Delsarte–Yudin and Cohn–Woo three-point bounds for 45 particles on the sphere S⁸ with the logarithmic repulsion −ln r

N = 45 classical particles lie on the unit sphere in ℝ⁹, and r is the chord between two. The energy E sums −ln r over all 990 pairs, and E₀ is its minimum.

Bounds are rounded outwards (lower ones down, upper ones up). The percentages that pairs and triples leave or close come from the printed bounds.

With t = x·y = 1 − r²/2, a pair has f(t) = −½ ln(2 − 2t). The zonal polynomials of S⁸ are P₁ = t, P₂ = (9t² − 1)/8, P₃ = (11t³ − 3t)/8, P₄ = (143t⁴ − 66t² + 3)/80, … By the addition theorem, each structure factor S_k = 1 + (2/45) Σ_pairs P_k(t) is a sum of squares. For h = Σ c_k P_k,
E = 1012.5 c₀ − 22.5 h(1) + Σ_pairs (f − h) + 22.5 Σ_(k≥1) c_k S_k,
so E₀ ≥ 1012.5 c₀ − 22.5 h(1) if h ≤ f and c₁, c₂, … ≥ 0.

Where should h touch f? The uniform moments are ⟨t^j⟩ = 0, 1/9, 0, 1/33, … If S₁ to S_m vanished, a particle's 44 partners would have Σ t^j = 45⟨t^j⟩ − 1 = −1, 4, −1, 4/11, … up to j = m. Rule m, the Gauss or Radau quadrature for these sums, puts w partners at each root t of a polynomial. As f's derivatives are nonnegative, its Hermite interpolant there is an h ≤ f. Each has c_k ≥ 0, and proves E₀ ≥ 22.5 Σ w f. The last column is the rule's own 1 + Σ w P_(m+1)(t), which no real configuration can make negative. All entries are calculated from the unrounded t and w.
m | polynomial | t (w) | f(t) | lower bound | S_(m+1)
1 | 44t + 1 | −0.023 (44) | −0.3578 | −354.3 | −4.5
2 | (t + 1)(43t − 3) | −1 (3.8), 0.070 (40.2) | −0.6931, −0.3104 | −340.08 | −3.8
3 | 35t² + 8t − 3 | −3/7 (15.59), 1/5 (28.41) | −0.5249, −0.2350 | −334.351 | 0.37
At m = 4 the rule needs w = −0.50 at t = −1. Rule 3 has S₅ = 1.9, S₆ = 1.3, S₇ = 0.47, S₈ = 0.89, S₉ = 1.2, and nothing negative up to k = 16, so by duality those degrees add nothing.

For an explicit h of degree 3, round the nodes to −0.4, −0.4, 0.2, 0.2 (doubled where h is tangent). Calculated unrounded and shown to 6 decimals, f's divided differences are
order 0: −0.51481, −0.51481, −0.235002, −0.235002
order 1: 0.357143, 0.466346, 0.625
order 2: 0.182006, 0.264423
order 3: 0.137361
h = −0.51481 + 0.357143(t + 0.4) + 0.182006(t + 0.4)² + 0.137361(t + 0.4)²(t − 0.2)
= −0.347227 + 0.502748t + 0.264423t² + 0.137361t³
= −0.317847 + 0.54021 P₁ + 0.235042 P₂ + 0.099899 P₃.
Here f − h = (t + 0.4)²(t − 0.2)² f⁽⁴⁾(ξ)/24 ≥ 0, h(1) = 0.557304 and E₀ ≥ −334.36.

Could real particles follow rule 3? Call its shells A, B. The polynomials ℓ_a = Σ ℓ_ak P_k that are 1 on shell a and 0 on the others are 0.3182 − 1.5909 P₁, 0.6818 + 1.5909 P₁. Sums of their products would be uniform averages, so a pair in shell c, at t, would carry 45 Σ ℓ_ak ℓ_bk P_k(t)/n_k − ℓ_a(1)δ_bc − ℓ_b(1)δ_ac triangles with the other sides a and b, where n_k = 1, 9 counts harmonics. The table uses the unrounded t and ℓ.
ab on c | Gram determinant | count
AA on A | 0.292 | 1.678
AB on A | 0.666 | 12.913
BB on A | 0.702 | 15.496
AA on B | 0.666 | 7.087
AB on B | 0.702 | 8.504
BB on B | 0.896 | 18.905
The counts aren't all integers. About one particle, each of its B partners would see others at azimuthal cosines −0.488 (×8.504), 0.167 (×18.905), so (from the unrounded values) their structure factors on S⁷ would start 0, 0, 0.14, 0.82, 1.86, 1.03.

For three distinct particles x, y, z let u = x·y, v = x·z, p = y·z − uv and q = (1 − u²)(1 − v²). The zonal polynomials of the azimuths about x become Q₀ = 1, Q₁ = p, Q₂ = (8p² − q)/7, Q₃ = (10p³ − 3pq)/7, Q₄ = (40p⁴ − 20p²q + q²)/21, Q₅ = (56p⁵ − 40p³q + 5pq²)/21, … Averaged over triples, M_k[i, j] = 43⟨u^i v^j Q_k⟩ + ⟨u^(i+j) (1 − u²)^k⟩ is positive semidefinite, by the same addition theorem, and the Gram determinant requires q ≥ p². A semidefinite program adds this up to total degree D, and interval arithmetic verifies its bound.
D | moments | nearest shells t (w) with w > 0.06, uncertified | lower bound | seconds
6 | 22 | −0.43 (15.6), 0.2 (28.4) | no gain | 0.1
8 | 40 | −0.43 (15.6), 0.2 (28.4) | no gain | 0.4
10 | 66 | −0.43 (15.6), 0.2 (28.4) | no gain | 0.4
12 | 101 | −0.43 (15.6), 0.2 (28.4) | no gain | 1.4

The best of 1000 numerical descents has, numerically, 4 kinds of site (24 + 12 + 6 + 3), with t from −0.542 to 0.298. Its verified energy gives −334.351 ≤ E₀ ≤ −334.128. Random positions average −310.25, so the correlation energy (the amount that the upper bound saves) is 23.88. Pairs alone leave 0.93% of the correlation energy. Triples close 0% of that at D = 6, 0% at D = 8, 0% at D = 10 and 0% at D = 12, leaving 0.93%.